Two coupled potential curves

(a) A particle on the line with two internal states has H = −d²/dx² + [[V₁, C], [C, V₂]] (ħ²/2m = 1), with V₁ = 4x² + 4x, V₂ = 4x² − 2x + 1 and C = 5. Enclose its lowest energy E₀.
(b) As in (a), with V₂ = 4x² − 2x + 2.
(c) As in (a), with V₂ = 4x² − 2x + 4.

Bounds are rounded outwards (lower ones down, upper ones up). Gaps and percentages come from the rounded numbers as printed.

(a) Each channel obeys −d²/dx² ≥ W′ − W² with a W of its own. So with Uᵢ = Vᵢ + Wᵢ′ − Wᵢ², H ≥ E if U₁ > E and (U₁ − E)(U₂ − E) ≥ C² everywhere.

The uncoupled oscillators' W₁ = 2x + 1 and W₂ = 2x − 1/2 give the constants 1 and 11/4, so E₀ ≥ 15/8 − √((7/8)² + 25) = 15/8 − √1649/8 > −3.2010.

Take W₁ = W₂ = 7x/4 + 3/8, and E = −47/16. Then
  U₁ − E = 15x²/16 + 43x/16 + 291/64 = (15/16)(x + 43/30)² + 629/240
  U₂ − E = 15x²/16 − 53x/16 + 355/64
  (U₁ − E)(U₂ − E) − C² = 225x⁴/256 − 75x³/128 + 287x²/512 − 79x/512 + 905/4096 = (x − 1/6)²[(225/256)(x − 1/6)² + 53/128] + 481/2304
so E₀ ≥ −47/16 = −2.9375.

Take W₁ = 11x/6 + 1/2 and W₂ = 11x/6 + 1/6, and E = −23/8. Then
  U₁ − E = 23x²/36 + 13x/6 + 107/24 = (23/36)(x + 39/23)² + 1447/552
  U₂ − E = 23x²/36 − 47x/18 + 409/72
  (U₁ − E)(U₂ − E) − C² = 529x⁴/1296 − 23x³/81 + 1063x²/1296 + 2x/3 + 563/1728 = (529/1296)x²(x − 8/23)² + (37/48)(x + 16/37)² + 11615/63936
so E₀ ≥ −23/8 = −2.875.

Upper bound. Put exp(−a(x − bᵢ)²/2) in channel i, with overlap exp(−a(b₁ − b₂)²/4). For a = 15/8, b₁ = −5/16 and b₂ = −3/40, the channels' energies are 15/16 + 16/15 − 55/64 = 1099/960 and 15/16 + 16/15 + 469/400 = 953/300, and their coupling is 5e^(−1083/40960). So E₀ ≤ 20743/9600 − √((3251/3200)² + 25e^(−1083/20480)) < −2.8136.

So −2.8750 ≤ E₀ ≤ −2.8136, a gap of 3.3% of the height above the lower adiabatic curve's minimum (1.84). Numerically (uncertified) E₀ ≈ −2.81548. On the same scale the lower bounds −3.2010, −2.9375 and −2.8750 miss it by 21%, 6.6% and 3.2%, and the upper by 0.10%.

(b) The uncoupled oscillators' W₁ = 2x + 1 and W₂ = 2x − 1/2 give the constants 1 and 15/4, so E₀ ≥ 19/8 − √((11/8)² + 25) = 19/8 − √1721/8 > −2.811.

Take W₁ = W₂ = 7x/4 + 5/12, and E = −31/12. Then
  U₁ − E = 15x²/16 + 61x/24 + 599/144 = (15/16)(x + 61/45)² + 329/135
  U₂ − E = 15x²/16 − 83x/24 + 887/144
  (U₁ − E)(U₂ − E) − C² = 225x⁴/256 − 55x³/64 + 1019x²/1152 + 2195x/1728 + 12913/20736 = (x + 1/3)²[(225/256)(x − 37/45)² + 35/32] + (1/16)(x + 22/9)² + 5/81
so E₀ ≥ −31/12 > −2.584.

For a = 11/6, b₁ = −1/3 and b₂ = −1/12, the channels' energies are 11/12 + 12/11 − 8/9 = 443/396 and 11/12 + 12/11 + 79/36 = 416/99, and their coupling is 5e^(−11/384). So E₀ ≤ 2107/792 − √((37/24)² + 25e^(−11/192)) < −2.437.

So −2.584 ≤ E₀ ≤ −2.437, a gap of 7.9% of the height above the lower adiabatic curve's minimum (1.86). Numerically (uncertified) E₀ ≈ −2.4407. On the same scale the lower bounds −2.811 and −2.584 miss it by 20% and 7.7%, and the upper by 0.20%.

(c) The uncoupled oscillators' W₁ = 2x + 1 and W₂ = 2x − 1/2 give the constants 1 and 23/4, so E₀ ≥ 27/8 − √((19/8)² + 25) = 27/8 − √1961/8 > −2.1604.

Take W₁ = 19x/10 + 7/10 and W₂ = 19x/10 + 1/4, and E = −15/8. Then
  U₁ − E = 39x²/100 + 67x/50 + 657/200 = (39/100)(x + 67/39)² + 3329/1560
  U₂ − E = 39x²/100 − 59x/20 + 617/80
  (U₁ − E)(U₂ − E) − C² = 1521x⁴/10000 − 6279x³/10000 + 13441x²/40000 + 161x/250 + 5369/16000 = (1521/10000)(x² − 161x/78 − 9/8)² + (1209/40000)(x − 161/156)² + 11069/99840
so E₀ ≥ −15/8 = −1.875.

For a = 15/8, b₁ = −3/8 and b₂ = −5/32, the channels' energies are 15/16 + 16/15 − 15/16 = 16/15 and 15/16 + 16/15 + 1129/256 = 24631/3840, and their coupling is 5e^(−735/32768). So E₀ ≤ 28727/7680 − √((1369/512)² + 25e^(−735/16384)) < −1.8319.

So −1.8750 ≤ E₀ ≤ −1.8319, a gap of 2.3% of the height above the lower adiabatic curve's minimum (1.89). Numerically (uncertified) E₀ ≈ −1.83378. On the same scale the lower bounds −2.1604 and −1.8750 miss it by 17% and 2.2%, and the upper by 0.099%.